Bounds on the magnetization curve of the spin-1/2 Heisenberg antiferromagnet on the bilayer triangular lattice, J = (1, 1/2)

Spins 1/2 sit on the infinite bilayer triangular lattice. Its 2D cell has two sites (A1, A2), and A1(1,0) is A1 shifted by (1,0) cells. Each cell's seven bonds form two symmetry classes:
class 1, J₁ = 1: A1–A1(1,0), A1–A1(0,1), A1–A1(1,−1), A2–A2(1,0), A2–A2(0,1), A2–A2(1,−1) (in a layer, making separate nets)
class 2, J₂ = 1/2: A1–A2 (rungs, making dimers)
H = Σ J Sᵢ·Sⱼ − h Σ Sᶻᵢ counts each bond once, with ħ = 1. Bound the ground-state energy per site e at every h ≥ 0, and the field h* at which all spins become polarized.

Decimal bounds and ranges are rounded outwards (lower ends down, upper ends up). Gaps and the trial energy's size come from the rounded bounds.

Let c₁, c₂ be the mean of ⟨S·S⟩ over each class, and m that of ⟨Sᶻ⟩. Then e = 3c₁ + (1/4)c₂ − hm. A piece with total spin T has Tᶻ ≤ T, so any rising line under its levels, plotted against T, is an operator inequality in Tᶻ. Averaged over the piece's symmetry copies, it holds for these means in any state. S₁, S₂, … are a piece's spins as listed, and a sum of spins shares its letter with its quantum number.

The bond A1–A1(1,0) has levels −3/4, 1/4 at T = 0, 1, so c₁ ≥ max[−3/4, 2m − 3/4].
The bond A1–A2 likewise gives c₂ ≥ max[−3/4, 2m − 3/4].
(a) On the triangle {A1, A1(1,0), A1(0,1)}, T = S₁+S₂+S₃ gives S₁·S₂ + S₁·S₃ + S₂·S₃ = (1/2)T(T+1) − 9/8. Its lowest level for each T is −3/4, 3/4 at T = 1/2, 3/2, and Tᶻ averages to 3m. So
  3c₁ ≥ max[−3/4, (9/2)m − 3/2].

Minimizing e under these, with c₁ ≤ 1/4, c₂ ≤ 1/4 and |m| ≤ 1/2, gives a broken line:
h | optimal c₁, c₂ | optimal m | e ≥
0 to 1/2 | −1/4, −3/4 | 0 | −15/16
1/2 to 5 | −1/4, −5/12 | 1/6 | −41/48 − (1/6)h
above 5 | 1/4, 1/4 | 1/2 | 13/16 − (1/2)h
As e is concave in h, and its slope is at least −1/2, only the corners need proof, each by a positive combination of the inequalities:
  h = 0: e = (1/4)c₂ + 3c₁ ≥ −3/16 − 3/4 = −15/16
  h = 1/2: e = (1/4)(c₂ − 2m) + 3c₁ ≥ −3/16 − 3/4 = −15/16
  h = 5: e = (1/4)(c₂ − 2m) + (3/2)(2c₁ − 3m) ≥ −3/16 − 3/2 = −27/16

Trial states give upper bounds. In the cone state the spins have azimuth 0° at A1, 180° at A2, advancing by 120° and 240° per cell along the axes, and one polar angle θ. So e ≤ −(7/16) sin²θ + (13/16) cos²θ − (1/2)h cos θ, which is least at cos θ = (1/5)h, up to 1.
State 1 has all spins up: c₁ = 1/4, c₂ = 1/4 and m = 1/2, so e ≤ 13/16 − (1/2)h.

The pieces are added one at a time below. Gaps are relative to 0.437, the size of the trial energy at h = 0. The last column is what the inequalities allow once e is at most the trial energy, before that is rounded.
h | e ≥ from bonds | with (a) | e ≤ | gap | m over its saturated value
0 | −2.438 | −0.938 | −0.437 (cone) | 115% | ≤ 0.50
1 | −2.438 | −1.021 | −0.487 (cone) | 122% | ≤ 0.60
2 | −2.438 | −1.188 | −0.637 (cone) | 126% | ≤ 0.70
3 | −2.438 | −1.355 | −0.887 (cone) | 107% | ≤ 0.80
4 | −2.438 | −1.521 | −1.237 (cone) | 65% | 0.17 to 0.90

Above h = 5 the lower bound equals the polarized state's energy, so h* ≤ 5. The cone is lower than that state up to h = 5. So h* = 5 exactly.